The Ising ferromagnet in a field on the stacked honeycomb lattice, from its Lee–Yang zeros

The infinite stacked honeycomb lattice has sites A and B in each cell (r₁,r₂,r₃). The bonds are A–A(0,0,1), A–B, A–B(−1,0,0), A–B(0,−1,0), B–B(0,0,1) and their translates, where a bare letter means cell 0. Relative to all spins up, each bond of unlike spins has weight u = e^(−2βJ) = 3/5, and each down spin z = e^(−2βh) = 1/3. Bound p = lim (ln Z)/N per site.

Bounds are rounded outwards (lower ones down, upper ones up), and the table's gaps come from the printed numbers.

By Lee and Yang all zeros lie at z = e^(iθ), so p is the mean of g(x) = ½ ln(4/9 + (1/3)x) over x = 2 − 2cos θ in [0, 4], and g's derivatives alternate in sign. The cluster expansion p = Σ bₖzᵏ gives cₖ = ⟨cos kθ⟩ = −k bₖ, and then ⟨x⟩ = 2 − 2c₁, ⟨x²⟩ = 6 − 8c₁ + 2c₂, and so on.

A cell has two sites of coordination 5, five bonds, no triangles and three four-rings. Expanding the density of down spins on Weitz's tree of self-avoiding walks gives:
b₁ = u⁵, so c₁ = −243/3125
b₂ = (5/2)u⁸ − 3u¹⁰, so c₂ ≈ −0.04770
b₃ = 10u¹¹ − 25u¹³ + (46/3)u¹⁵, so c₃ ≈ −0.03251
b₄ = (3/2)u¹² + 44u¹⁴ − (729/4)u¹⁶ + 234u¹⁸ − (195/2)u²⁰, so c₄ ≈ −0.02612
b₅ = 18u¹⁵ + 183u¹⁷ − 1242u¹⁹ + 2553u²¹ − 2212u²³ + (3501/5)u²⁵, so c₅ ≈ −0.02142
b₆ = (9/2)u¹⁶ + (289/2)u¹⁸ + (1199/2)u²⁰ − (15827/2)u²² + (71527/3)u²⁴ − (65031/2)u²⁶ + (42549/2)u²⁸ − (10873/2)u³⁰, so c₆ ≈ −0.01846
The next cₖ are about −0.0161, −0.0144, −0.0130.

For k = 0, 1, …, the moments mₖ = ⟨xᵏ⟩ begin 1, 6736/3125, then about 6.52668, 21.8254, 76.5058, 275.657. The means of (4 − x)xᵏ begin 5764/3125, then about 2.09540, 4.28130, 10.7958, 30.3658. These means, and the rules and series below, use the unrounded cₖ.

A Gauss, Radau or Lobatto rule replaces the spectrum by a few weighted nodes with the same moments up to order K, fixing none, one or both ends of x's range as nodes. The others are the roots of a polynomial that is orthogonal under the weight which vanishes at those ends. The rule integrates a Hermite interpolant of g, whose remainder has one sign, so rules with a node at 0 give lower bounds and the others upper bounds.
K = 1: Lobatto gives 0.4611 g(0) + 0.5389 g(4) ≈ −0.187 + 0.155, so p ≥ −0.032.
   Gauss gives g(2.156), so p ≤ 0.076.
K = 2: Radau gives 0.2881 g(0) + 0.7119 g(3.028) ≈ −0.117 + 0.133, so p ≥ 0.016.
   Radau gives 0.6440 g(1.136) + 0.3560 g(4) ≈ −0.0627 + 0.1024, so p ≤ 0.040.
K = 3: Lobatto gives 0.204731 g(0) + 0.524095 g(2.0432) + 0.271174 g(4) ≈ −0.08301 + 0.03098 + 0.07801, so p ≥ 0.0259.
   Gauss, from the roots of x² − 4.12518x + 2.36522, gives 0.4662 g(0.6882) + 0.5338 g(3.437) ≈ −0.0920 + 0.1238, so p ≤ 0.0318.
K = 4: Radau, from the roots of x² − 5.0505x + 5.1669, gives 0.15622 g(0) + 0.41062 g(1.4253) + 0.4332 g(3.625) ≈ −0.06334 − 0.01722 + 0.10883, so p ≥ 0.0282.
   Radau, from the roots of x² − 3.1208x + 1.2242, gives 0.361006 g(0.46011) + 0.423017 g(2.6607) + 0.215977 g(4) ≈ −0.09286 + 0.06053 + 0.06213, so p ≤ 0.0298.

Gaps are relative to the last row's midpoint, p ≈ 0.0291.
K | p ≥ | p ≤ | gap/p
5 | 0.02885 | 0.02928 | 1.5%
6 | 0.02901 | 0.02914 | 0.45%
7 | 0.029056 | 0.029093 | 0.13%
8 | 0.029069 | 0.029081 | 0.041%
9 | 0.0290737 | 0.0290769 | 0.011%
These rules and 9 exact moments took 2 s. Up to K = 1 the lower rules don't beat the trivial p ≥ 0. The cluster expansion begins with about 0.02592 + 0.002650 + 0.0004014 + 8.063×10⁻⁵ ≈ 0.02905. Over a range of z, until the bounds grow wide, K = 8 gives:
z | p ≥ | p ≤
1/10 | 0.008026 | 0.008027
1/4 | 0.021130 | 0.021131
1/3 | 0.029069 | 0.029081
1/2 | 0.04661 | 0.04700
3/4 | 0.073 | 0.087

The magnetization is M = ⟨(8/9)/(4/9 + (1/3)x)⟩. That function's derivatives have the opposite signs, so the K = 9 rules swap sides and give 0.934228 ≤ M ≤ 0.934291. Using only |cₖ| ≤ 1 beyond order 9 would leave a gap of 4.9×10⁻⁶ in p, 1.5 times the one in the row K = 9.